Which orbitals need the T2′ condition

Example 1: hydrogen sulfide, in def2-SVP

Hydrogen sulfide (H₂S, SMILES S). Its nuclei are fixed at these points, in Å:
S 0 0 0.102
H2 0 −0.957 −0.817
H3 0 0.957 −0.817
We keep 8 electrons in 23 localized RHF/def2-SVP orbitals, and freeze 10 core electrons. Filled in Hartree–Fock: 1 = sp(S), 2 = px(S), 3 = σ(S–H2), 4 = σ(S–H3). Empty: 5 = σ*(S–H2), 6 = σ*(S–H3). Outer (empty, and beyond the valence shells): 7–15 = s, px, py, pz, dxy, dyz, dz², dxz, dx²−y² on S; 16–19 = s, px, py, pz on H2; 20–23 = s, px, py, pz on H3.

H is the Hamiltonian in these orbitals, defined by its integrals rounded to doubles, and E₀ is its lowest singlet energy, in this finite basis and not the continuum. Energies are in millihartree, measured from the Hartree–Fock energy, rounded to −398.56701 hartree. Hartree–Fock means the solution that our iterations reach, which need not be the lowest. Bounds are proved, rounding errors included, and other numbers are only computed. The bounds are rounded outwards, and the windows between them come from the printed numbers, as do percentages. A solve can stop short of its optimum, usually by under 0.1 millihartree, so two solves of the same program can differ slightly.

A lower bound L comes from a semidefinite program that writes H − L as a sum of squares, plus terms that vanish at this electron number and spin. The P, Q and G conditions supply the squares O†O in which O is a sum of terms a_p a_q (P), of terms a†_p a†_q (Q), or of terms a†_p a_q and a constant (G). The T2′ condition supplies (C + u)†(C + u) + (C + v)(C + v)†, whose three-body parts cancel. Here C is a sum of cubic terms a†_p a_q a_r, and u and v are sums of single annihilators. We use the doublet part of T2′, in which C has spin ½ and is a sum of terms E_pq a_r, where E_pq = a†_p↑ a_q↑ + a†_p↓ a_q↓. The dual program minimizes the energy over one- and two-electron density matrices that give the vanishing terms a zero mean and no allowed square a negative one. No real state need have these relaxed density matrices. A square's mean is a quadratic form in its coefficients, so each condition says that this form's matrix has no negative eigenvalue. To write it, we normal-order the terms with respect to Hartree–Fock, and count distinct products of spin-orbital operators as orthonormal.

An upper bound comes from a trial state, for which we try two or more choices of orbitals and starting point, suggested by a rough solve with T2′, and keep the most promising. Apart from the bound, we compute the state's second-order perturbation correction, from a random sample of its terms if there are too many to sum.

A selected-CI trial state of about 1 million determinants in natural orbitals gives E₀ ≤ −168.6, and second-order perturbation theory would lower its energy by 0.02. P, Q and G give E₀ ≥ −207.6, so the window between the bounds is 39.0 wide.

The whole T2′ matrix has rows for 23³ = 12167 index triples pqr. It gives E₀ ≥ −169.7, a window of 1.1. To see which orbitals it needs, we now allow only the triples with at least one index in a set A, and let u and v range over all orbitals. Each round tries adding each group of orbitals to A, and keeps the change that gains most. Where two tries are the same up to symmetry, we may solve just one. We stop once we have 94% of the whole matrix's gain or 70% of its triples, or when only one group is left. A group's change in occupation is the sum of |occupation − Hartree–Fock occupation| over its orbitals.
group | orbitals | change in occupation in the trial state | in the relaxed density matrices of P, Q and G
sp(S) | 1 | 0.040 | 0.053
px(S) | 2 | 0.042 | 0.069
σ(S–H2) | 3, 5 | 0.073 | 0.091
σ(S–H3) | 4, 6 | 0.073 | 0.091
outer s(S) | 7 | 0.006 | 0.008
outer p(S) | 8–10 | 0.018 | 0.021
outer d(S) | 11–15 | 0.055 | 0.075
outer s(H2) | 16 | 0.003 | 0.004
outer p(H2) | 17–19 | 0.007 | 0.008
outer s(H3) | 20 | 0.003 | 0.004
outer p(H3) | 21–23 | 0.007 | 0.008

Before trying a change, we find the lowest and the fifth-lowest eigenvalue of the enlarged T2′ matrix at the present relaxed density matrices, in thousandths. A negative eigenvalue is a violation, and any above −0.05 is shown as 0. We also find the excess pair energy: how much lower the relaxed density matrices put the mean of H's double excitations ij → ab, from occupied to empty orbitals, than the trial state does. It counts the excitations whose four indices would contain an allowed triple for the first time. We leave it out where it is negligible for every change, and altogether if the relaxed one-electron density matrix, with either none or all of the triples, is far from the trial state's.

Round 1, with A empty.
change | new triples | lowest eigenvalue | fifth | excess pair energy
sp(S) | 1519 | −12.0 | −4.0 | 14.8
px(S) | 1519 | −4.5 | −2.7 | 13.0
σ(S–H2) | 2906 | −12.9 | −6.7 | 17.9
σ(S–H3) | 2906 | −12.9 | −6.7 | 17.9
outer s(S) | 1519 | −0.7 | −0.3 | 2.0
outer p(S) | 4167 | −1.7 | −1.1 | 3.8
outer d(S) | 6335 | −10.3 | −5.4 | 27.3
outer s(H2) | 1519 | −1.2 | −0.4 | 0.2
outer p(H2) | 4167 | −1.2 | −0.9 | 2.1
outer s(H3) | 1519 | −1.2 | −0.4 | 0.2
outer p(H3) | 4167 | −1.2 | −0.9 | 2.1
Gains (here and below, from the unrounded bounds), largest first: outer d(S) 14.7, σ(S–H2) 7.7, σ(S–H3) 7.7, sp(S) 3.7, outer p(S) 2.4, outer p(H2) 2.3, outer p(H3) 2.3, px(S) 2.2, outer s(H2) 0.32, outer s(H3) 0.32, outer s(S) 0.18.
We add outer d(S), which allows 23³ − 18³ = 6335 triples and gives E₀ ≥ −192.9, a window of 24.3.

Round 2, with A = {11–15}.
change | new triples | lowest eigenvalue | fifth | excess pair energy
sp(S) | 919 | −7.6 | −2.4 | 3.6
px(S) | 919 | −3.2 | −1.8 | 3.0
σ(S–H2) | 1736 | −9.1 | −4.3 | 6.4
σ(S–H3) | 1736 | −9.2 | −4.3 | 6.4
outer s(S) | 919 | −2.0 | −0.4 | 1.9
outer p(S) | 2457 | −3.5 | −0.8 | 5.0
outer s(H2) | 919 | −0.5 | −0.3 | 0.2
outer p(H2) | 2457 | −0.6 | −0.5 | 1.3
outer s(H3) | 919 | −0.5 | −0.3 | 0.2
outer p(H3) | 2457 | −0.6 | −0.5 | 1.3
Gains, largest first: σ(S–H2) 11.2, σ(S–H3) 11.2, sp(S) 7.4, px(S) 6.7, outer p(S) 5.2, outer p(H2) 2.6, outer p(H3) 2.6, outer s(S) 2.0, outer s(H2) 0.83, outer s(H3) 0.83.
We add σ(S–H2), which allows 23³ − 16³ = 8071 triples and gives E₀ ≥ −181.7, a window of 13.1.

Round 3, with A = {3, 5, 11–15}.
change | new triples | lowest eigenvalue | fifth | excess pair energy
sp(S) | 721 | −3.7 | −0.9 | 2.3
px(S) | 721 | −2.1 | −0.8 | 2.0
σ(S–H3) | 1352 | −6.4 | −2.4 | 4.1
outer s(S) | 721 | −1.4 | −0.3 | 1.4
outer p(S) | 1899 | −2.2 | −0.6 | 3.0
outer s(H2) | 721 | −0.2 | −0.1 | 0.0
outer p(H2) | 1899 | −0.3 | −0.1 | 0.2
outer s(H3) | 721 | −0.4 | −0.2 | 0.2
outer p(H3) | 1899 | −0.5 | −0.4 | 1.0
Gains, largest first: σ(S–H3) 7.9, sp(S) 4.6, px(S) 4.4, outer p(S) 3.7, outer p(H3) 2.0, outer s(S) 1.6, outer p(H2) 0.86, outer s(H3) 0.68, outer s(H2) 0.40.
We add σ(S–H3), which allows 23³ − 14³ = 9423 triples and gives E₀ ≥ −173.8, a window of 5.2.

So 77% of the triples gain 33.8 of the possible 37.9, or 89%.

Example 2: the molecule H₂OS (SMILES O=[SH2]), in 6-31G

The definitions and methods carry over from above, with every symbol now referring to this example.

The molecule H₂OS (SMILES O=[SH2]). Its nuclei are fixed at these points, in Å:
O 1.038 0.066 0
S −0.406 −0.13 0
H3 −0.903 0.772 −0.971
H4 −0.903 0.772 0.971
We keep 14 electrons in 20 localized RHF/6-31G orbitals, and freeze 12 core electrons. Filled in Hartree–Fock: 1 = s(O), 2 = p(O), 3 = pz(O), 4 = σ(O–S), 5 = sp(S), 6 = σ(S–H3), 7 = σ(S–H4). Empty: 8 = σ*(O–S), 9 = σ*(S–H3), 10 = σ*(S–H4). Outer (empty, and beyond the valence shells): 11–14 = s, px, py, pz on O; 15–18 = s, px, py, pz on S; 19 = s on H3; 20 = s on H4.

Energies are in millihartree, measured from the Hartree–Fock energy, rounded to −473.27248 hartree.

A selected-CI trial state of about 1 million determinants in localized orbitals gives E₀ ≤ −214.6, and second-order perturbation theory would lower its energy by 0.71. P, Q and G give E₀ ≥ −268.4, so the window between the bounds is 53.8 wide.

The whole T2′ matrix has rows for 20³ = 8000 index triples pqr. It gives E₀ ≥ −217.1, a window of 2.5. To see which orbitals it needs, we now allow only the triples with at least two indices in a set A, and let u and v range over all orbitals. Each round tries adding each group of orbitals to A, and also loosening the rule so that a triple needs one index fewer in A, and keeps the change that gains most per new triple.
group | orbitals | change in occupation in the trial state | in the relaxed density matrices of P, Q and G
s(O) | 1 | 0.019 | 0.026
p(O) | 2 | 0.040 | 0.064
pz(O) | 3 | 0.048 | 0.071
σ(O–S) | 4, 8 | 0.073 | 0.097
sp(S) | 5 | 0.023 | 0.039
S–H bonds | 6, 7, 9, 10 | 0.197 | 0.250
outer s(O) | 11 | 0.009 | 0.013
outer p(O) | 12–14 | 0.036 | 0.045
outer s(S) | 15 | 0.006 | 0.012
outer p(S) | 16–18 | 0.014 | 0.031
outer(H3) | 19 | 0.003 | 0.005
outer(H4) | 20 | 0.003 | 0.005

Round 1, with A empty.
change | new triples | lowest eigenvalue | fifth | excess pair energy
s(O) | 58 | 0 | 0 | 4.2
p(O) | 58 | 0 | 0 | 2.5
pz(O) | 58 | 0 | 0 | 3.0
σ(O–S) | 224 | −0.3 | 0 | 10.9
sp(S) | 58 | 0 | 0 | 4.5
S–H bonds | 832 | −8.1 | −6.4 | 19.7
outer s(O) | 58 | 0 | 0 | 0.9
outer p(O) | 486 | 0 | 0 | 6.0
outer s(S) | 58 | 0 | 0 | 0.3
outer p(S) | 486 | 0 | 0 | 2.3
outer(H3) | 58 | 0 | 0 | 0.6
outer(H4) | 58 | 0 | 0 | 0.6
Gains (here and below, from the unrounded bounds), largest first: S–H bonds 3.1, s(O) 0.00, p(O) 0.00, pz(O) 0.00, σ(O–S) 0.00, sp(S) 0.00, outer s(O) 0.00, outer p(O) 0.00, outer s(S) 0.00, outer p(S) 0.00, outer(H3) 0.00, outer(H4) 0.00.
We add S–H bonds, which allows 4³ + 3·4²·16 = 832 triples and gives E₀ ≥ −265.2, a window of 50.6.

Round 2, with A = {6, 7, 9, 10}.
change | new triples | lowest eigenvalue | fifth | excess pair energy
s(O) | 418 | −2.6 | −1.5 | 5.6
p(O) | 418 | −4.6 | −2.9 | 4.1
pz(O) | 418 | −5.4 | −4.1 | 5.2
σ(O–S) | 896 | −9.1 | −6.8 | 13.7
sp(S) | 418 | −5.3 | −3.6 | 6.7
outer s(O) | 418 | −1.2 | −0.7 | 1.8
outer p(O) | 1422 | −3.2 | −2.2 | 6.4
outer s(S) | 418 | −2.5 | −1.2 | 1.7
outer p(S) | 1422 | −6.1 | −3.2 | 5.2
outer(H3) | 418 | −1.5 | −0.7 | 0.3
outer(H4) | 418 | −1.5 | −0.7 | 0.3
looser rule | 3072 | −15.7 | −11.5 | 12.1
Gains, largest first: looser rule 19.2, σ(O–S) 8.4, outer p(S) 5.3, sp(S) 4.4, pz(O) 2.8, outer p(O) 2.2, p(O) 2.1, outer s(S) 1.3, s(O) 1.2, outer(H3) 0.76, outer(H4) 0.76, outer s(O) 0.60.
We add sp(S), which allows 5³ + 3·5²·15 = 1250 triples and gives E₀ ≥ −260.8, a window of 46.2.

Round 3, with A = {5–7, 9, 10}.
change | new triples | lowest eigenvalue | fifth | excess pair energy
s(O) | 478 | −2.8 | −2.0 | 5.5
p(O) | 478 | −5.3 | −3.2 | 4.3
pz(O) | 478 | −7.1 | −4.1 | 5.0
σ(O–S) | 1004 | −8.9 | −6.6 | 11.7
outer s(O) | 478 | −1.2 | −0.7 | 1.6
outer p(O) | 1566 | −3.3 | −2.5 | 5.7
outer s(S) | 478 | −2.9 | −1.3 | 1.4
outer p(S) | 1566 | −5.3 | −2.9 | 3.9
outer(H3) | 478 | −1.6 | −0.6 | 0.3
outer(H4) | 478 | −1.6 | −0.6 | 0.3
looser rule | 3375 | −13.2 | −10.8 | 9.8
Gains, largest first: looser rule 21.1, σ(O–S) 11.2, outer p(S) 6.3, pz(O) 3.9, p(O) 3.3, outer p(O) 3.3, outer s(S) 2.4, s(O) 2.1, outer(H3) 1.1, outer(H4) 1.1, outer s(O) 0.96.
We add σ(O–S), which allows 7³ + 3·7²·13 = 2254 triples and gives E₀ ≥ −249.6, a window of 35.0.

Round 4, with A = {4–10}.
change | new triples | lowest eigenvalue | fifth | excess pair energy
s(O) | 562 | −5.2 | −2.2 | 5.8
p(O) | 562 | −3.7 | −2.2 | 3.5
pz(O) | 562 | −4.9 | −2.4 | 3.5
outer s(O) | 562 | −2.4 | −1.2 | 2.6
outer p(O) | 1746 | −5.4 | −3.1 | 7.1
outer s(S) | 562 | −2.9 | −1.3 | 1.1
outer p(S) | 1746 | −4.4 | −2.4 | 2.3
outer(H3) | 562 | −1.7 | −0.6 | 0.3
outer(H4) | 562 | −1.7 | −0.6 | 0.3
looser rule | 3549 | −8.7 | −7.0 | 6.6
Gains, largest first: looser rule 21.3, outer p(O) 9.1, outer p(S) 6.6, s(O) 5.5, pz(O) 4.7, p(O) 4.2, outer s(S) 3.2, outer s(O) 2.6, outer(H3) 1.3, outer(H4) 1.3.
We add s(O), which allows 8³ + 3·8²·12 = 2816 triples and gives E₀ ≥ −244.1, a window of 29.5.

Round 5, with A = {1, 4–10}.
change | new triples | lowest eigenvalue | fifth | excess pair energy
p(O) | 586 | −4.2 | −2.0 | 4.8
pz(O) | 586 | −4.9 | −2.2 | 4.8
outer s(O) | 586 | −2.4 | −1.9 | 4.0
outer p(O) | 1782 | −4.1 | −3.5 | 7.0
outer s(S) | 586 | −2.6 | −1.1 | 0.8
outer p(S) | 1782 | −3.8 | −2.0 | 1.5
outer(H3) | 586 | −1.6 | −0.6 | 0.3
outer(H4) | 586 | −1.6 | −0.6 | 0.3
looser rule | 3456 | −7.0 | −5.2 | 6.6
Gains, largest first: looser rule 20.2, outer p(O) 10.7, p(O) 6.0, pz(O) 6.0, outer p(S) 5.8, outer s(O) 3.9, outer s(S) 3.1, outer(H3) 1.3, outer(H4) 1.3.
We add p(O), which allows 9³ + 3·9²·11 = 3402 triples and gives E₀ ≥ −238.1, a window of 23.5.

Round 6, with A = {1, 2, 4–10}.
change | new triples | lowest eigenvalue | fifth | excess pair energy
pz(O) | 598 | −5.0 | −2.3 | 6.3
outer s(O) | 598 | −1.9 | −1.2 | 1.7
outer p(O) | 1782 | −3.5 | −2.6 | 4.9
outer s(S) | 598 | −2.2 | −0.8 | 0.3
outer p(S) | 1782 | −3.2 | −1.5 | 0.9
outer(H3) | 598 | −1.4 | −0.4 | 0.2
outer(H4) | 598 | −1.4 | −0.4 | 0.2
looser rule | 3267 | −4.9 | −3.8 | 5.1
Gains, largest first: looser rule 17.4, pz(O) 12.5, outer p(O) 10.3, outer p(S) 4.9, outer s(O) 3.0, outer s(S) 2.5, outer(H3) 1.2, outer(H4) 1.2.
We add pz(O), which allows 10³ + 3·10²·10 = 4000 triples and gives E₀ ≥ −225.7, a window of 11.1.

Round 7, with A = {1–10}.
change | new triples | lowest eigenvalue | fifth
outer s(O) | 598 | −1.7 | −0.7
outer p(O) | 1746 | −2.4 | −1.1
outer s(S) | 598 | −1.7 | −0.6
outer p(S) | 1746 | −2.3 | −1.0
outer(H3) | 598 | −1.0 | −0.2
outer(H4) | 598 | −1.0 | −0.2
looser rule | 3000 | −3.0 | −1.9
Gains, largest first: looser rule 8.4, outer p(O) 4.3, outer p(S) 3.6, outer s(O) 2.2, outer s(S) 1.9, outer(H3) 0.89, outer(H4) 0.89.
We add outer s(O), which allows 11³ + 3·11²·9 = 4598 triples and gives E₀ ≥ −223.4, a window of 8.8.

Round 8, with A = {1–11}.
change | new triples | lowest eigenvalue | fifth
outer p(O) | 1674 | −1.8 | −0.8
outer s(S) | 586 | −1.6 | −0.6
outer p(S) | 1674 | −2.2 | −0.9
outer(H3) | 586 | −1.1 | −0.2
outer(H4) | 586 | −1.1 | −0.2
looser rule | 2673 | −2.7 | −1.6
Gains, largest first: looser rule 6.2, outer p(S) 3.2, outer p(O) 3.1, outer s(S) 1.7, outer(H3) 0.85, outer(H4) 0.85.
We add outer s(S), which allows 12³ + 3·12²·8 = 5184 triples and gives E₀ ≥ −221.7, a window of 7.1.

Round 9, with A = {1–11, 15}.
change | new triples | lowest eigenvalue | fifth
outer p(O) | 1566 | −1.3 | −0.7
outer p(S) | 1566 | −1.1 | −0.6
outer(H3) | 562 | −1.0 | −0.2
outer(H4) | 562 | −1.0 | −0.2
looser rule | 2304 | −1.7 | −1.2
Gains, largest first: looser rule 4.5, outer p(O) 2.7, outer p(S) 2.0, outer(H3) 0.81, outer(H4) 0.81.
We loosen the rule to at least one index in A, which allows 20³ − 8³ = 7488 triples and gives E₀ ≥ −217.2, a window of 2.6.

So 94% of the triples gain 51.2 of the possible 51.3, or 100%.

Example 3: [F···H···SH]⁻ with H1 1.05 Å from F and 1.72 Å from S (singlet), in 6-31G

The definitions and methods carry over from above, with every symbol now referring to this example.

The reacting complex [F···H···SH]⁻, with H1 1.05 Å from F and 1.72 Å from S, in a straight line. Its nuclei are fixed at these points, in Å:
H1 0.032 −0.736 0
F 0.007 −1.786 0
S 0.072 0.984 0
H4 −1.252 1.07 0
We keep 16 electrons in 20 localized RHF/6-31G orbitals, and freeze 12 core electrons. Filled in Hartree–Fock: 1 = σ(H1–F), 2 = sp(F), 3 = p(F), 4 = pz(F), 5 = s(S), 6 = p(S), 7 = pz(S), 8 = σ(S–H4). Empty: 9 = σ*(F–H1–S), 10 = σ*(S–H4). Outer (empty, and beyond the valence shells): 11 = s on H1; 12–15 = s, px, py, pz on F; 16–19 = s, px, py, pz on S; 20 = s on H4.

Energies are in millihartree, measured from the Hartree–Fock energy, rounded to −498.08376 hartree.

A selected-CI trial state of about 1 million determinants in localized orbitals gives E₀ ≤ −198.8, and second-order perturbation theory would lower its energy by 0.12. P, Q and G give E₀ ≥ −231.7, so the window between the bounds is 32.9 wide.

The whole T2′ matrix has rows for 20³ = 8000 index triples pqr. It gives E₀ ≥ −199.7, a window of 0.9. To see which orbitals it needs, we now allow only the triples with at least two indices in a set A, and let u and v range over all orbitals. Each round tries adding each group of orbitals to A, and also loosening the rule so that a triple needs one index fewer in A, and keeps the change that gains most per new triple.
group | orbitals | change in occupation in the trial state | in the relaxed density matrices of P, Q and G
σ(H1–F) | 1 | 0.024 | 0.029
filled(F) | 2–4 | 0.044 | 0.061
filled(S) | 5–7 | 0.054 | 0.079
σ(S–H4) | 8, 10 | 0.062 | 0.071
σ(F–H1–S) | 9 | 0.029 | 0.041
outer(H) | 11, 20 | 0.005 | 0.009
outer s(F) | 12 | 0.007 | 0.009
outer p(F) | 13–15 | 0.040 | 0.044
outer s(S) | 16 | 0.009 | 0.014
outer p(S) | 17–19 | 0.031 | 0.045

Round 1, with A empty.
change | new triples | lowest eigenvalue | fifth | excess pair energy
σ(H1–F) | 58 | 0 | 0 | 3.4
filled(F) | 486 | −1.5 | 0 | 8.6
filled(S) | 486 | −3.5 | −2.7 | 11.7
σ(S–H4) | 224 | −4.3 | −2.1 | 4.7
σ(F–H1–S) | 58 | 0 | 0 | 4.7
outer(H) | 224 | 0 | 0 | 1.1
outer s(F) | 58 | 0 | 0 | 0.2
outer p(F) | 486 | −0.4 | 0 | 3.2
outer s(S) | 58 | 0 | 0 | 0.6
outer p(S) | 486 | −0.3 | 0 | 2.6
Gains (here and below, from the unrounded bounds), largest first: filled(S) 1.7, filled(F) 1.4, σ(S–H4) 0.77, outer p(F) 0.01, outer p(S) 0.01, σ(H1–F) 0.00, σ(F–H1–S) 0.00, outer(H) 0.00, outer s(F) 0.00, outer s(S) 0.00.
We add filled(S), which allows 3³ + 3·3²·17 = 486 triples and gives E₀ ≥ −230.0, a window of 31.2.

Round 2, with A = {5–7}.
change | new triples | lowest eigenvalue | fifth | excess pair energy
σ(H1–F) | 346 | −3.6 | −1.4 | 4.9
filled(F) | 1242 | −2.9 | −1.6 | 9.5
σ(S–H4) | 764 | −7.1 | −5.1 | 6.3
σ(F–H1–S) | 346 | −3.1 | −1.7 | 5.1
outer(H) | 764 | −0.8 | −0.5 | 2.0
outer s(F) | 346 | −0.5 | −0.2 | 0.6
outer p(F) | 1242 | −1.7 | −0.9 | 3.8
outer s(S) | 346 | −2.2 | −1.2 | 0.9
outer p(S) | 1242 | −5.8 | −2.9 | 4.1
looser rule | 2601 | −9.6 | −5.8 | 6.5
Gains, largest first: looser rule 11.0, σ(S–H4) 7.0, outer p(S) 4.5, filled(F) 2.8, σ(F–H1–S) 1.1, σ(H1–F) 0.99, outer s(S) 0.92, outer(H) 0.45, outer p(F) 0.39, outer s(F) 0.14.
We add σ(S–H4), which allows 5³ + 3·5²·15 = 1250 triples and gives E₀ ≥ −223.1, a window of 24.3.

Round 3, with A = {5–8, 10}.
change | new triples | lowest eigenvalue | fifth | excess pair energy
σ(H1–F) | 478 | −4.1 | −1.9 | 5.0
filled(F) | 1566 | −3.5 | −2.4 | 9.6
σ(F–H1–S) | 478 | −3.2 | −1.9 | 4.2
outer(H) | 1004 | −1.7 | −0.9 | 1.2
outer s(F) | 478 | −0.7 | −0.5 | 0.5
outer p(F) | 1566 | −2.7 | −1.3 | 3.8
outer s(S) | 478 | −2.1 | −1.0 | 0.3
outer p(S) | 1566 | −3.6 | −2.3 | 0.8
looser rule | 3375 | −9.5 | −5.5 | 2.5
Gains, largest first: looser rule 9.0, outer p(S) 4.5, filled(F) 3.7, σ(F–H1–S) 2.1, outer s(S) 1.8, σ(H1–F) 1.7, outer(H) 1.6, outer p(F) 0.78, outer s(F) 0.31.
We add σ(F–H1–S), which allows 6³ + 3·6²·14 = 1728 triples and gives E₀ ≥ −221.0, a window of 22.2.

Round 4, with A = {5–10}.
change | new triples | lowest eigenvalue | fifth | excess pair energy
σ(H1–F) | 526 | −3.2 | −2.2 | 2.6
filled(F) | 1674 | −4.3 | −3.5 | 9.8
outer(H) | 1088 | −1.7 | −1.0 | 0.8
outer s(F) | 526 | −1.6 | −0.9 | −1.1
outer p(F) | 1674 | −4.2 | −1.9 | 6.2
outer s(S) | 526 | −2.0 | −1.1 | 0.2
outer p(S) | 1674 | −3.2 | −2.0 | 0.8
looser rule | 3528 | −9.0 | −4.5 | 2.6
Gains, largest first: looser rule 11.0, filled(F) 6.0, outer p(S) 4.3, outer s(S) 2.2, outer p(F) 2.2, σ(H1–F) 2.1, outer(H) 2.0, outer s(F) 0.63.
We add outer s(S), which allows 7³ + 3·7²·13 = 2254 triples and gives E₀ ≥ −218.8, a window of 20.0.

Round 5, with A = {5–10, 16}.
change | new triples | lowest eigenvalue | fifth | excess pair energy
σ(H1–F) | 562 | −2.9 | −2.0 | 2.3
filled(F) | 1746 | −4.0 | −3.4 | 9.3
outer(H) | 1148 | −1.5 | −1.0 | 0.7
outer s(F) | 562 | −1.4 | −0.6 | −1.2
outer p(F) | 1746 | −4.2 | −1.8 | 5.9
outer p(S) | 1746 | −2.5 | −1.6 | 0.7
looser rule | 3549 | −8.1 | −4.0 | 2.3
Gains, largest first: looser rule 9.0, filled(F) 5.9, outer p(S) 3.2, outer p(F) 2.4, σ(H1–F) 2.0, outer(H) 1.9, outer s(F) 0.64.
We add σ(H1–F), which allows 8³ + 3·8²·12 = 2816 triples and gives E₀ ≥ −216.8, a window of 18.0.

Round 6, with A = {1, 5–10, 16}.
change | new triples | lowest eigenvalue | fifth | excess pair energy
filled(F) | 1782 | −5.0 | −4.1 | 10.0
outer(H) | 1184 | −1.3 | −0.8 | 0.5
outer s(F) | 586 | −1.6 | −0.8 | 1.6
outer p(F) | 1782 | −4.2 | −2.1 | 4.6
outer p(S) | 1782 | −2.3 | −1.2 | 0.2
looser rule | 3456 | −5.9 | −3.2 | 2.5
Gains, largest first: filled(F) 12.9, looser rule 9.9, outer p(F) 5.1, outer p(S) 3.2, outer(H) 1.8, outer s(F) 1.2.
We add filled(F), which allows 11³ + 3·11²·9 = 4598 triples and gives E₀ ≥ −203.9, a window of 5.1.

Round 7, with A = {1–10, 16}.
change | new triples | lowest eigenvalue | fifth
outer(H) | 1148 | −0.9 | −0.5
outer s(F) | 586 | −0.7 | −0.3
outer p(F) | 1674 | −1.0 | −0.5
outer p(S) | 1674 | −1.0 | −0.7
looser rule | 2673 | −1.6 | −1.0
Gains, largest first: looser rule 4.0, outer p(F) 2.1, outer p(S) 1.7, outer(H) 1.4, outer s(F) 1.2.
We add outer s(F), which allows 12³ + 3·12²·8 = 5184 triples and gives E₀ ≥ −202.7, a window of 3.9.

Round 8, with A = {1–10, 12, 16}.
change | new triples | lowest eigenvalue | fifth
outer(H) | 1088 | −0.9 | −0.5
outer p(F) | 1566 | −0.8 | −0.5
outer p(S) | 1566 | −0.9 | −0.7
looser rule | 2304 | −1.3 | −0.9
Gains, largest first: looser rule 2.9, outer p(S) 1.5, outer p(F) 1.4, outer(H) 1.2.
We loosen the rule to at least one index in A, which allows 20³ − 8³ = 7488 triples and gives E₀ ≥ −199.8, a window of 1.0.

So 94% of the triples gain 31.9 of the possible 32.0, or 100%.

Example 4: dimethyl disulfide with its C4–H10 bond stretched to 1.85 Å, in STO-3G

The definitions and methods carry over from above, with every symbol now referring to this example.

Dimethyl disulfide (C₂H₆S₂, SMILES CSSC, with its heavy atoms numbered from the left), with its C4–H10 bond stretched from 1.09 to 1.85 Å. Its nuclei are fixed at these points, in Å:
C1 −0.382 0.764 1.847
S2 0.513 −0.492 0.869
S3 −0.509 −0.495 −0.881
C4 0.385 0.76 −1.862
H5 −0.264 1.741 1.388
H6 −1.43 0.49 1.907
H7 0.068 0.757 2.833
H8 −0.066 0.75 −2.848
H9 1.433 0.486 −1.921
H10 0.181 2.426 −1.084
We keep 26 electrons in 22 localized RHF/STO-3G orbitals, and freeze 24 core electrons. Filled in Hartree–Fock: 1 = σ(C1–S2), 2 = σ(C1–H5), 3 = σ(C1–H6), 4 = σ(C1–H7), 5 = sp(S2), 6 = p(S2), 7 = σ(S2–S3), 8 = sp(S3), 9 = p(S3), 10 = σ(S3–C4), 11 = σ(C4–H8), 12 = σ(C4–H9), 13 = σ(C4–H10). Empty: 14 = σ*(C1–S2), 15 = σ*(C1–H5), 16 = σ*(C1–H6), 17 = σ*(C1–H7), 18 = σ*(S2–S3), 19 = σ*(S3–C4), 20 = σ*(C4–H8), 21 = σ*(C4–H9), 22 = σ*(C4–H10).

Energies are in millihartree, measured from the Hartree–Fock energy, rounded to −864.47623 hartree.

A selected-CI trial state of about 1 million determinants in localized orbitals gives E₀ ≤ −263.6, and second-order perturbation theory would lower its energy by 0.39. P, Q and G give E₀ ≥ −329.1, so the window between the bounds is 65.5 wide.

The whole T2′ matrix has rows for 22³ = 10648 index triples pqr. It gives E₀ ≥ −266.0, a window of 2.4. To see which orbitals it needs, we now allow only the triples with at least one index in a set A, and let u and v range over all orbitals. Each round tries adding each group of orbitals to A, and keeps the change that gains most per new triple.
group | orbitals | change in occupation in the trial state | in the relaxed density matrices of P, Q and G
σ(C1–S2) | 1, 14 | 0.074 | 0.093
C1–H bonds | 2–4, 15–17 | 0.133 | 0.178
sp(S2) | 5 | 0.011 | 0.017
p(S2) | 6 | 0.005 | 0.016
σ(S2–S3) | 7, 18 | 0.078 | 0.102
sp(S3) | 8 | 0.011 | 0.017
p(S3) | 9 | 0.012 | 0.031
σ(S3–C4) | 10, 19 | 0.080 | 0.106
C4–H bonds | 11–13, 20–22 | 0.505 | 0.584

Round 1, with A empty.
change | new triples | lowest eigenvalue | fifth | excess pair energy
σ(C1–S2) | 2648 | −22.3 | −11.8 | 18.3
C1–H bonds | 6552 | −26.6 | −21.0 | 24.4
sp(S2) | 1387 | −3.5 | −2.1 | 2.6
p(S2) | 1387 | −4.7 | −2.7 | 4.1
σ(S2–S3) | 2648 | −21.5 | −9.5 | 13.0
sp(S3) | 1387 | −3.4 | −2.4 | 3.0
p(S3) | 1387 | −4.9 | −3.1 | 5.8
σ(S3–C4) | 2648 | −22.4 | −13.7 | 20.1
C4–H bonds | 6552 | −33.7 | −23.9 | 27.0
Gains (here and below, from the unrounded bounds), largest first: C4–H bonds 26.8, C1–H bonds 23.0, σ(S3–C4) 12.6, σ(C1–S2) 11.4, σ(S2–S3) 7.4, sp(S2) 1.3, sp(S3) 1.3, p(S3) 1.0, p(S2) 0.94.
We add σ(S3–C4), which allows 22³ − 20³ = 2648 triples and gives E₀ ≥ −316.6, a window of 53.0.

Round 2, with A = {10, 19}.
change | new triples | lowest eigenvalue | fifth | excess pair energy
σ(C1–S2) | 2168 | −22.7 | −11.5 | 17.1
C1–H bonds | 5256 | −25.6 | −20.1 | 23.8
sp(S2) | 1141 | −3.3 | −2.3 | 2.3
p(S2) | 1141 | −6.0 | −3.3 | 2.5
σ(S2–S3) | 2168 | −18.0 | −8.0 | 8.3
sp(S3) | 1141 | −3.4 | −2.0 | 1.4
p(S3) | 1141 | −4.5 | −2.3 | 2.8
C4–H bonds | 5256 | −23.3 | −17.3 | 11.1
Gains, largest first: C1–H bonds 23.3, C4–H bonds 19.8, σ(C1–S2) 12.6, σ(S2–S3) 8.3, sp(S3) 2.5, p(S2) 2.3, p(S3) 2.3, sp(S2) 2.2.
We add σ(C1–S2), which allows 22³ − 18³ = 4816 triples and gives E₀ ≥ −304.0, a window of 40.4.

Round 3, with A = {1, 10, 14, 19}.
change | new triples | lowest eigenvalue | fifth | excess pair energy
C1–H bonds | 4104 | −13.3 | −12.3 | 9.2
sp(S2) | 919 | −2.9 | −1.6 | 0.9
p(S2) | 919 | −3.5 | −1.7 | 0.8
σ(S2–S3) | 1736 | −15.8 | −5.2 | 4.4
sp(S3) | 919 | −2.9 | −1.7 | 1.0
p(S3) | 919 | −4.1 | −1.9 | 1.5
C4–H bonds | 4104 | −21.2 | −15.5 | 10.6
Gains, largest first: C4–H bonds 19.3, C1–H bonds 15.9, σ(S2–S3) 7.8, sp(S3) 2.7, sp(S2) 2.6, p(S3) 2.5, p(S2) 1.9.
We add C4–H bonds, which allows 22³ − 12³ = 8920 triples and gives E₀ ≥ −284.7, a window of 21.1.

So 84% of the triples gain 44.4 of the possible 63.1, or 70%.